Ground state of 20 particles with the Coulomb repulsion 1/r on a spherical cap

20 identical classical particles lie on the part z ≥ 1/2 of the sphere ρ² + z² = 1 (ρ is the distance from the z axis). Each of the 190 pairs adds v = 1/r, with r the straight-line distance. Enclose the lowest energy E₀ over all configurations.

Bounds, including the cost of any other n, are rounded outwards (lower ones down, upper ones up). Gaps come from the printed bounds.

The tangent in r² at r = 1.26 gives v ≥ 1.1904 − 0.24996r² (rounded outwards). All points lie in a ball of squared radius 0.75, so Σ_pairs r² ≤ 300, and E₀ ≥ 151.1. A regular 20-gon at ρ = 0.86 has the distances 0.269, 0.532, 0.781, 1.011, 1.216, 1.392, 1.533, 1.636, 1.699, 1.72. Unrounded, they give v = 3.72, 1.88, 1.28, 0.989, 0.822, 0.719, 0.653, 0.611, 0.589, 0.581, so E₀ ≤ 231.1.

The best of 600 numerical descents (point group C5v), with its particles grouped by place on the meridian, and with distances and energies from the unrounded positions:
particles | ρ | z | azimuths φ (°) | nearest r | Σv within
5 | 0.462 | 0.887 | 36 108 180 252 324 | 0.543 | 14.905
15 | 0.866 | 0.5 | 0 24 48 72 96 120 144 168 192 216 240 264 288 312 336 | 0.359 | 117.148
Pairs between rows add 81.078. The total, verified and rounded up, gives E₀ ≤ 213.131.

Let K(x, x′) = Σ_m K_m(s, s′) cos m(φ − φ′), s being the place on the meridian. If each K_m is a positive semidefinite form in a few functions of s, then Σ_ij K, with i = j included, is a sum of squares. Subtracting it and sharing the one-body terms among the pairs gives E₀ ≥ 190 min [v − 2K(x, x′) + W(x) + W(x′)] with W = −K(x, x)/19. With functions adapted to the trial configuration above, a semidefinite program picks K at sampled positions, and the minimum is then bounded rigorously on small cells that cover all positions. Its dual, the relaxed optimum, is a pair distribution that no configuration need have. The table gives its (uncertified) particle count and mean z in zones cut midway between the rows above. Gaps are relative to 20a|v′(a)| = 55.7, with a = 0.359 the median nearest distance.
functions for m = 0, 1, … | relaxed optimum | lower bound | gap | seconds
3 2 2 1 | 1.01 at 1, 18.99 at 0.5 | 188.6 | 44% | 4.4
4 3 2 2 1 1 1 | 3.62 at 0.91, 16.38 at 0.5 | 205.83 | 13% | 4.8
6 4 4 3 3 2 2 1 1 1 | 4.39 at 0.9, 15.61 at 0.5 | 211.88 | 2.2% | 6.7
8 6 6 5 5 4 4 3 3 2 2 1 1 1 | 4.97 at 0.89, 15.03 at 0.5 | 213.110 | 0.038% | 7.9
10 9 8 7 7 6 6 6 5 5 4 4 3 3 2 2 1 1 1 1 | 5 at 0.89, 15 at 0.5 | 213.115 | 0.029% | 9.7

A harmonic costs nothing on a thin ring where its own sum vanishes. On the trial's largest row, the unrounded angles give Σ_ij cos m(φ − φ′) = 0, 0, 0, 0, 0.005, 0, 0, 0, 0, 0.02, 0, 0, 0, 0 for m = 1 to 14. Most of the best kernel's gap of 0.016 is lost in passing from sampled positions to whole cells.

The number n of particles with z > cos(23π/96) ≈ 0.73 is 5 in the trial and 5 in the best kernel's relaxed optimum. Once n is fixed, pairs with two, one or no particles there can have separate minima. For n = 5 a new kernel gives 10 × 1.111738 + 75 × 1.128286 + 105 × 1.117876 ≥ 213.115. One more kernel is made for n = 0 to 4 together and one for n = 6 to 20 together (31 s in all), and each n takes the best bound from any kernel, the earlier ones included:
n | E, at least
0 to 2 | 215.168
3 | 214.455
4 | 213.552
5 | 213.115
6 | 213.641
7 | 214.359
8 to 20 | 215.046
Every ground state thus has n = 5, and any other n costs at least 0.42 more. In all, 213.115 ≤ E₀ ≤ 213.131, a gap of 0.029% against the tangent's 111%.